Raising a lower bound with cutting planes, one fixed square at a time: 2 electrons in 2 orbitals of the formamidinium ion with its N1–C–N3–H7 dihedral at 150°

The formamidinium ion (CH₅N₂⁺, SMILES NC=[NH2+], with its heavy atoms numbered from the left), turned about its C–N3 bond so that the dihedral N1–C–N3–H7 is 150° (from 180°). Bond lengths in Å: N1–C, C–N3 1.30. We keep 2 electrons in 2 localized RHF/cc-pVDZ orbitals, and freeze the other 22. Filled in the mean field: 1 = π(N1–C). Empty: 2 = π*(N1–C–N3).

Let a_p and b_p remove an up and a down electron from orbital p, and E_pq = a_p†a_q + b_p†b_q. Then H = Σ h_pq E_pq + ½ Σ (pq|rs) (E_pq E_rs − δ_qr E_ps) is defined by these rounded integrals, with h_pq = h_qp and (pq|rs) = (qp|rs) = (rs|pq). Any others are set to zero. That can drop small repulsion integrals, apart from their mean field, which we add to h. With that and the rounding, this H is only a model of the active space. Energies are in millihartree.
h11 = −1303, h22 = −754, h12 = −93
(11|11) = 576, (11|22) = 426, (22|22) = 519
(12|12) = 96
(11|12) = 93, (22|12) = −46

E₀ is the lowest energy of this finite-basis H for 2 electrons with total spin 0. ⟨H⟩ is linear in the moments γ_pq = ⟨E_pq⟩ and Γ(pq|rs) = ⟨E_pq E_rs⟩ − δ_qr γ_ps, the spin-free one- and two-electron reduced density matrices (RDMs). As H is real, we can take the state to be real, with γ_pq = γ_qp and Γ(pq|rs) = Γ(rs|pq) = Γ(qp|sr). Minimizing ⟨H⟩ over all values of the moments that meet a chosen set of necessary conditions is a semidefinite program, and gives a lower bound (the variational 2-RDM method, or bootstrap).

Our operators are the excitations E_pq, the triplet excitations M_pq = √6 b_p†a_q, the singlet pairs S_pq = b_q a_p + b_p a_q, the triplet pairs T_pq = √6 a_q a_p, the hole pairs S† and T†, and c_p = √2 a_p and c†. The square roots only clear fractions. Averaging a state over all directions of its spin leaves γ and Γ unchanged, so we always do so, for trial states too. Then γ and Γ determine the averages of our operators' products. Normal ordering gives
⟨E_pq†E_rs⟩ = δ_pr γ_qs + Γ(qp|rs)
⟨M_pq†M_rs⟩ = 3δ_pr γ_qs − Γ(qp|rs) − 2Γ(qs|rp)

The N-representability conditions that we impose are:
- Sum rules, two for the number of electrons and one for the total spin: R = Σ γ_pp − 2, R_pq = Σ_r Γ(pq|rr) − γ_pq and V_pq = Σ_r Γ(pr|rq) − γ_pq are zero.
- Box bounds: 0 ≤ γ_pp ≤ 2, 0 ≤ Γ(pp|qq) ≤ 4, and any other γ is within ±1 and Γ within ±2.
- ⟨A†A⟩ ≥ 0 for each single operator A above.
- The square O†O has ⟨O†O⟩ ≥ 0 for every real combination O of the operators in a chosen basis, so that their moment matrix ⟨A†B⟩ is positive semidefinite. It has a block for each type of operator, and the constant 1 counts as type E. Complete blocks give the P (S, T), Q (S†, T†) and G (E, M) conditions. With only two electrons, P alone would already be exact.

This H is small enough to diagonalize, so we do that first. To make a trial state, we take the main kets of the exact lowest state, and optimize and round their amplitudes. This trial state, which we don't normalize, gives an upper bound. In its kets, pq creates the singlet pair a_p†b_q† + a_q†b_p†, and pp creates a_p†b_p†.
ψ = 100|11⟩ − 10|22⟩ − 3|12⟩
Its energy is U ≈ −2039.455, and its correlation energy, counted from its first ket, is 9.5. The orbitals hold 1.98 and 0.02 electrons. By the gap we mean U minus the lower bound, and by a gain or loss a rise or fall of the lower bound. We also solve with complete blocks beforehand, and use that bound and E₀ to judge our progress and decide when to stop.

We start with an empty basis. The bound is then −2778.

Instead of enlarging the basis, we now add cutting planes: single conditions ⟨O†O⟩ ≥ 0, in which O has up to 5 terms with fixed coefficients. The problem is then a linear program. The most violated cut on a few operators is the lowest eigenvector of their moment matrix at the minimizer. We also try 1 − θ times that matrix plus θ times the trial state's, which favours an O that nearly annihilates ψ. The eigenvectors are scaled and rounded to integers.

If the square averages to −v at the minimizer and to s in ψ, then moving the minimizer a fraction v/(v + s) of the way to ψ satisfies the cut. So its gain has the ceiling gap × v/(v + s). At each step we search all the operators, in the basis or not, for small sets that give a violated cut, and shortlist up to ten by cheap estimates that use ψ. We make their cuts for θ = 0, 0.5, 0.8 and 0.95, and discard any that the minimizer satisfies. We try the rest by solving again, and keep the best. Those that we show or work through are picked afterwards: the winner, and a random sample that favours cuts from the same set. Choices are made before rounding, and ties or very near ties are broken arbitrarily. Gains, losses and computed bounds follow from the rounded gaps, so a very small gain or loss shows as zero. Moments, matrix entries, weights and other diagnostics are each rounded from unrounded values, so they can disagree in the last digits, or show as zero when small. Numbers are computed in floating point unless they are called proved. Proved bounds are rounded outwards, and the windows between them come from the printed numbers, as do percentages. By the minimizer we mean the optimal moments, taken near their analytic centre if they aren't unique.

The dual solution is a certificate: it writes ⟨H⟩ as the bound plus nonnegative terms, such as weighted squares. A term's slack is its value in ψ, so the slacks add up to the gap and show where the bound, or ψ, falls short. In a tight certificate, an operator's square can therefore have a large weight only if the operator nearly annihilates ψ. A certificate's split into squares isn't unique, so squares that we quote in different places can come from different splits.

Step 1. The gap is 739. We try 8 cuts, and show 6.
Terms with most slack, taking at most one from each block: 278(2 − Γ(12|22)) has 554; 96(2 + Γ(12|12)) has 173.
The minimizer has Γ(12|22) = 2 (0.01 in ψ; coefficient −92 in ⟨H⟩, counting every term with this moment) and Γ(12|12) = −2 (−0.20 in ψ; coefficient 96 in ⟨H⟩). For A = E12, B = E21 and C = E22,
⟨A†A⟩ = γ22 + Γ(12|21) = 0
⟨A†B⟩ = Γ(12|12) = −2, ⟨B†B⟩ = γ11 + Γ(12|21) = 2
⟨A†C⟩ = Γ(12|22) = 2, ⟨B†C⟩ = γ12 + Γ(12|22) = 2.54, ⟨C†C⟩ = γ22 + Γ(22|22) = 0
In ψ, these entries are 0.023; −0.20, 1.98; 0.006, −0.05, 0.04.
θ | O | ⟨O†O⟩ | in ψ | ceiling | gain
0 | A + B − C | −11 | 1.7 | 640 | 470
0.5 | 2A − 2C + B | −32 | 1.6 | 704 | 603
0.95 | 4A − 3C + B | −77 | 1.3 | 727 | 631
0.95 | M11 − M12 − M22 | −24 | <0.1 | 739 | 556
0.95 | M12 + M22 | −12 | <0.1 | 739 | 556
0 | S12 − S22 | −8.0 | 0.02 | 737 | 556
We keep the square of 4 E12 − 3 E22 + E21. Since E12 takes an electron from the nearly empty π*(N1–C–N3), it nearly annihilates ψ, and its square averages to only 0.023 there.

Step 2. The gap is 108.4. We try 19 cuts, and show 6.
Terms with most slack: 56(1 + γ12) has 53; 22(2 + Γ(12|12)) has 39; the square of E12 − 0.75 E22 + 0.25 E21 with weight 148 has 12.
The minimizer has Γ(12|12) = −2 (−0.20 in ψ; coefficient 96 in ⟨H⟩). For A = M12, B = M21 and C = M22,
⟨A†A⟩ = 3γ22 − 2Γ(11|22) − Γ(12|21) = 0
⟨A†B⟩ = −3Γ(12|12) = 6, ⟨B†B⟩ = 3γ11 − 2Γ(11|22) − Γ(12|21) = 6
⟨A†C⟩ = −3Γ(12|22) = 0.80, ⟨B†C⟩ = 3γ12 − 3Γ(12|22) = −2.20, ⟨C†C⟩ = 3γ22 − 3Γ(22|22) = 0
In ψ, these entries are 0.06; 0.59, 5.93; −0.018, −0.18, 0.005.
θ | O | ⟨O†O⟩ | in ψ | ceiling | gain
0 | 2A − B − C | −26 | 3.5 | 96 | 41.1
0.8 | 3A − 2C − B | −48 | 2.4 | 103 | 43.4
0.95 | 5A − 3C − B | −91 | 1.0 | 107 | 40.5
0.8 | 3 E12 + E21 + 1 | −17 | 1.6 | 99 | 61.9
0.5 | 2 M12 − M21 | −18 | 3.8 | 90 | 32.8
0 | 2 S11† − S12† + S22† | −17 | 2.3 | 95 | 41.1
We keep the square of 3 E12 + E21 + 1.

Step 3. The gap is 46.5. We try 20 cuts, and show 5.
Terms with most slack: 26(1 + γ12) has 25; the square of E12 − 0.75 E22 + 0.25 E21 with weight 148 has 12; the square of E12 + 0.33 E21 + 0.33 with weight 33 has 6.
The minimizer has Γ(11|12) = −1.49 (−0.06 in ψ; coefficient 186 in ⟨H⟩). For A = M11 and B = M12,
⟨A†A⟩ = 3γ11 − 3Γ(11|11) = 0
⟨A†B⟩ = 3γ12 − 3Γ(11|12) = 1.47, ⟨B†B⟩ = 3γ22 − 2Γ(11|22) − Γ(12|21) = 0
In ψ, these entries are 0.01; 0.02, 0.06.
θ | O | ⟨O†O⟩ | in ψ | ceiling | gain
0 | A − B | −2.9 | 0.03 | 46 | 23.3
0.5 | 2 M11 − 2 M12 − 2 M22 − M21 | −63 | 6.9 | 42 | 20.9
0.5 | 3 M22 + 2 M12 + M21 | −48 | 7.3 | 40 | 20.0
0 | 2 M22 + M21 | −12 | 5.2 | 32 | 16.9
0.95 | S11† + S12† | −2.0 | 0.02 | 46 | 23.3
We keep the square of M11 − M12. Since M12 takes an electron from the nearly empty π*(N1–C–N3), it nearly annihilates ψ, and its square averages to only 0.059 there.

Step 4. The gap is 23.18. We try 20 cuts, and show 8.
Terms with most slack: the square of E12 − 0.75 E22 + 0.25 E21 with weight 123 has 10; the square of E12 + 0.33 E21 + 0.33 with weight 52 has 9.
The minimizer has Γ(12|12) = −0.34 (−0.20 in ψ; coefficient 96 in ⟨H⟩) and γ22 = 0 (0.022 in ψ). For A = M12 and B = M21,
⟨A†A⟩ = 3γ22 − 2Γ(11|22) − Γ(12|21) = 0
⟨A†B⟩ = −3Γ(12|12) = 1.02, ⟨B†B⟩ = 3γ11 − 2Γ(11|22) − Γ(12|21) = 6
In ψ, these entries are 0.0593; 0.593, 5.93.
θ | O | ⟨O†O⟩ | in ψ | ceiling | gain
0 | 5A − B | −4.2 | 1.5 | 17.1 | 13.44
0.5 | 7A − B | −8.3 | 0.53 | 21.8 | 18.92
0.8 | 8A − B | −10 | 0.2 | 22.7 | 20.63
0.95 | 9A − B | −12 | 0.1 | 23.0 | 17.87
0.5 | 8 E12 + E21 + 1 | −4.6 | 0.35 | 21.5 | 3.04
0.95 | 28 E12 + 3 E21 + E11 | −49 | 0.2 | 23.1 | 2.55
0.8 | 8 E12 + E21 | −3.4 | 0.31 | 21.2 | 2.33
0.5 | 7 S22 + S11 | −5.5 | 0.36 | 21.8 | 18.92
We keep the square of 8 M12 − M21. To see why M12 and M21 go together, note that M12|22⟩ = −M21|11⟩. These kets have amplitudes −10 and 100 in ψ, so they cancel in M12 − 0.1 M21. Its square averages to 0 in ψ, against 0.059 for M12 alone.

Step 5. The gap is 2.545. We try 15 cuts, and show 6.
The minimizer has γ22 = 0 (0.022 in ψ). For A = E12 and B = E21,
⟨A†A⟩ = γ22 + Γ(12|21) = 0
⟨A†B⟩ = Γ(12|12) = −0.125, ⟨B†B⟩ = γ11 + Γ(12|21) = 2
In ψ, these entries are 0.0233; −0.1977, 1.98.
θ | O | ⟨O†O⟩ | in ψ | ceiling | gain
0 | 13A + B | −1.2 | 0.78 | 1.54 | 0.067
0.5 | 11A + B | −0.75 | 0.45 | 1.59 | 0.079
0.8 | 10A + B | −0.50 | 0.36 | 1.48 | 0.087
0 | 13 M12 − M21 | −3.7 | 0.53 | 2.23 | 0.067
0 | 13 S22 + S11 | −2.5 | 0.36 | 2.22 | 0.067
0.95 | 10 S11† + S22† | −1.0 | 0 | 2.55 | 0.087
We keep the square of 10 E12 + E21. Note that E12|22⟩ = E21|11⟩. These kets have amplitudes −10 and 100 in ψ, so they cancel in E12 + 0.1 E21. Its square averages to 0.0036 in ψ, against 0.023 for E12 alone.

Step 6. The gap is 2.458. We try 9 cuts, and show 5.
The minimizer has Γ(11|12) = −0.071 (−0.059 in ψ; coefficient 186 in ⟨H⟩). For A = M11 and B = M12,
⟨A†A⟩ = 3γ11 − 3Γ(11|11) = 0
⟨A†B⟩ = 3γ12 − 3Γ(11|12) = 0.037, ⟨B†B⟩ = 3γ22 − 2Γ(11|22) − Γ(12|21) = 0.074
In ψ, these entries are 0.00534; 0.0178, 0.0593.
θ | O | ⟨O†O⟩ | in ψ | ceiling | gain
0 | 2A − B | −0.074 | 0.0095 | 2.18 | 0.685
0.5 | 3A − B | −0.15 | 0.001 | 2.44 | 0.632
0 | 3 M11 − 3 M22 − 2 M12 | −0.59 | 0.002 | 2.45 | 0.632
0.8 | 3 M22 + M12 | −0.15 | 0.001 | 2.44 | 0.632
0.8 | 3 S12† + S11† | −0.10 | <0.001 | 2.46 | 0.632
We keep the square of 2 M11 − M12.

Step 7. The gap is 1.773. We try 12 cuts, and show 5.
The minimizer has γ22 = 0.006 (0.022 in ψ). For A = M12 and B = M21,
⟨A†A⟩ = 3γ22 − 2Γ(11|22) − Γ(12|21) = 0.01235
⟨A†B⟩ = −3Γ(12|12) = 0.4228, ⟨B†B⟩ = 3γ11 − 2Γ(11|22) − Γ(12|21) = 5.975
In ψ, these entries are 0.0593; 0.593, 5.93.
θ | O | ⟨O†O⟩ | in ψ | ceiling | gain
0 | 12A − B | −2.4 | 0.24 | 1.61 | 0.826
0.5 | 11A − B | −1.8 | 0.06 | 1.72 | 0.919
0.95 | 10A − B | −1.2 | 0 | 1.77 | 1.031
0.5 | 11 E12 + E21 | −0.11 | 0.45 | 0.35 | 0.131
0 | 3 M22 + 2 M12 | −0.0062 | 0.072 | 0.141 | 0.030
We keep the square of 10 M12 − M21.

Step 8. The gap is 0.742. We try 10 cuts, and show 6.
Terms with most slack: the square of M11 − 0.5 M12 with weight 93 has 0.22; the square of M12 − 0.12 M21 with weight 32 has 0.12.
The minimizer has γ12 = −0.044 (−0.053 in ψ; coefficient −186 in ⟨H⟩). For A = M11 and B = M12,
⟨A†A⟩ = 3γ11 − 3Γ(11|11) = 0
⟨A†B⟩ = 3γ12 − 3Γ(11|12) = 0.0185, ⟨B†B⟩ = 3γ22 − 2Γ(11|22) − Γ(12|21) = 0.074
In ψ, these entries are 0.00534; 0.01779, 0.0593.
θ | O | ⟨O†O⟩ | in ψ | ceiling | gain
0 | 4A − B | −0.074 | 0.0024 | 0.72 | 0.597
0.8 | 7A − 2B | −0.22 | 0.001 | 0.74 | 0.597
0.8 | 5 M11 − 5 M22 − 3 M12 | −0.44 | 0 | 0.74 | 0.597
0 | 4 M22 + M12 | −0.074 | 0.0024 | 0.72 | 0.597
0.8 | 7 S12 − 2 S22 | −0.15 | <0.001 | 0.74 | 0.597
0 | 4 S12† + S11† | −0.049 | 0.0016 | 0.72 | 0.597
We keep the square of 4 M11 − M12.

Step 9. The gap is 0.145. We try 18 cuts, and show 8.
Terms with most slack: the square of M11 − 0.5 M12 with weight 21 has 0.050; the square of M11 − 0.25 M12 with weight 143 has 0.021.
The minimizer has γ22 = 0 (0.022 in ψ). For A = M12 and B = M21,
⟨A†A⟩ = 3γ22 − 2Γ(11|22) − Γ(12|21) = 0
⟨A†B⟩ = −3Γ(12|12) = 0.300, ⟨B†B⟩ = 3γ11 − 2Γ(11|22) − Γ(12|21) = 6
In ψ, these entries are 0.0593; 0.593, 5.93.
θ | O | ⟨O†O⟩ | in ψ | ceiling | gain
0 | 17A − B | −4.2 | 2.9 | 0.086 | 0.049
0.5 | 12A − B | −1.2 | 0.24 | 0.121 | 0.068
0.8 | 11A − B | −0.60 | 0.059 | 0.132 | 0.075
0.95 | 31A − 3B | −1.8 | 0.06 | 0.140 | 0.079
0 | 17 E12 + E21 | −1.4 | 2.0 | 0.060 | 0.030
0.5 | 10 M12 − 7 M22 − M21 | −1.9 | 0.26 | 0.128 | 0.000
0.5 | 12 S22 + S11 | −0.80 | 0.16 | 0.121 | 0.068
0 | 17 S11† + S22† | −2.8 | 1.9 | 0.086 | 0.049
We keep the square of 31 M12 − 3 M21.

Step 10. The gap is 0.066. We try 20 cuts, and show 8.
The minimizer has γ12 = −0.045 (−0.053 in ψ; coefficient −186 in ⟨H⟩). For A = M11 and B = M12,
⟨A†A⟩ = 3γ11 − 3Γ(11|11) = 0.007171
⟨A†B⟩ = 3γ12 − 3Γ(11|12) = 0.021514, ⟨B†B⟩ = 3γ22 − 2Γ(11|22) − Γ(12|21) = 0.05737
In ψ, these entries are 0.005337; 0.01779, 0.0593.
θ | O | ⟨O†O⟩ | in ψ | ceiling | gain
0 | 5A − 2B | −0.022 | 0.015 | 0.039 | 0.025
0.5 | 3A − B | −0.0072 | 0.00059 | 0.061 | 0.041
0.8 | 13A − 4B | −0.11 | 0.001 | 0.065 | 0.048
0.95 | 10A − 3B | −0.057 | 0 | 0.066 | 0.050
0.5 | 12 M12 − 9 M11 − M21 | −1.1 | 0.03 | 0.064 | 0.000
0.8 | 14 M12 − 7 M11 + 7 M22 − M21 | −1.8 | <0.01 | 0.066 | 0.000
0.95 | 10 S12 − 3 S22 | −0.038 | 0 | 0.066 | 0.050
0.5 | 3 S12† + S11† | −0.0048 | 0.00040 | 0.061 | 0.041
We keep the square of 10 M11 − 3 M12.

With 10 cuts, the bound is −2039.471 and the gap is 0.016. We stop here, because the gap meets our target of 0.060. We did try 12 more cuts, which would have gained up to 0.000, but we leave them out. These are the cuts' weights in the final certificate, and what each is now worth:
step | gain when added | weight now | loss if removed now
1 | 631 | 0 | 0.000
2 | 61.9 | 0 | 0.000
3 | 23.3 | 0 | 0.000
4 | 20.63 | 0 | 0.000
5 | 0.087 | 0 | 0.000
6 | 0.685 | 0 | 0.000
7 | 1.031 | 0.94 | 0.045
8 | 0.597 | 5.1 | 0.060
9 | 0.079 | 0.071 | 0.129
10 | 0.050 | 0.86 | 0.050
Putting the cuts' terms into the basis instead (7 more operators), so that the solver can choose the coefficients, leaves a gap of 0.008.

For comparison, we can always take the most violated cut that we find, with θ = 0. To offset the factors √6, we divide the violations in blocks M, T and T† by 3 before comparing them. That gives these cuts and gaps: S12 − S22 → 182.5; 2 S22 + S11 → 38.5; 4 S22 + S11 → 14.54; 7 S22 + S11 → 4.26; 12 S22 + S11 → 3.03; 8 S22 − 7 S12 + S11 → 3.03; 6 E12 + 2 E11 + E21 → 3.03; 6 S12 + 3 S22 + S11 → 3.03; 16 E12 + 2 E21 + E11 → 2.011; 2 S12 − S22 → 1.392. After as many cuts, the search above had 0.016.

Completing every block, which gives all of P, Q and G, would leave a gap of 0.008. Adding the T1 and T2 conditions as well, ⟨O†O + OO†⟩ ≥ 0 for every cubic O, would leave 0.008.

For a proof in whole numbers, we take the conditions that we chose, and leave out operators or split blocks wherever that loses little. We then search for whole numbers near their sum-of-squares certificate for 1000⟨H⟩, by lattice reduction and simulated annealing, having found nothing good enough for 20⟨H⟩, 40⟨H⟩, 100⟨H⟩ or 400⟨H⟩.

Single squares, with |O|² = O†O: 949|10 M12 − M21|² + 5081|4 M11 − M12|² + 70|31 M12 − 3 M21|² + 867|10 M11 − 3 M12|²
Sum rules: −1019737 R + 519355 R11 − 92004 R12 + 259425 R22 + 272633 V11
Subtract the averages of all these from 1000⟨H⟩. For example, these coefficients of 1000⟨H⟩ split as follows:
γ11: −1303000 = 508725 (single squares) − 1811725 (sum rules)
γ12: −186000 = −278004 (single squares) + 92004 (sum rules)
γ22: −754000 = 525162 (single squares) − 1279162 (sum rules)
Γ(11|11): 288000 = −503988 (single squares) + 791988 (sum rules)
Γ(11|12): 186000 = 278004 (single squares) − 92004 (sum rules)
Γ(12|12): 96000 = 96000 (single squares)
Γ(12|21): 96000 = −176633 (single squares) + 272633 (sum rules)
Γ(12|22): −92000 = −92004 (sum rules) + 4 (remainder)
Γ(22|22): 259500 = 259425 (sum rules) + 75 (remainder)
The remainder is −2039474 + 486Γ(11|22) + 4Γ(12|22) + 75Γ(22|22), which by the box bounds is at least −2039482.
So E₀ ≥ −2039482/1000. The computed bound was −2039.471, so this shorter proof gives up 0.011.

With the trial state, we have proved −2039.482 ≤ E₀ ≤ −2039.455, a window of 0.027, or 0.28% of ψ's correlation energy. Our earlier diagonalization gave E₀ ≈ −2039.463, so the lower bound is off by 0.019 and the upper by 0.008.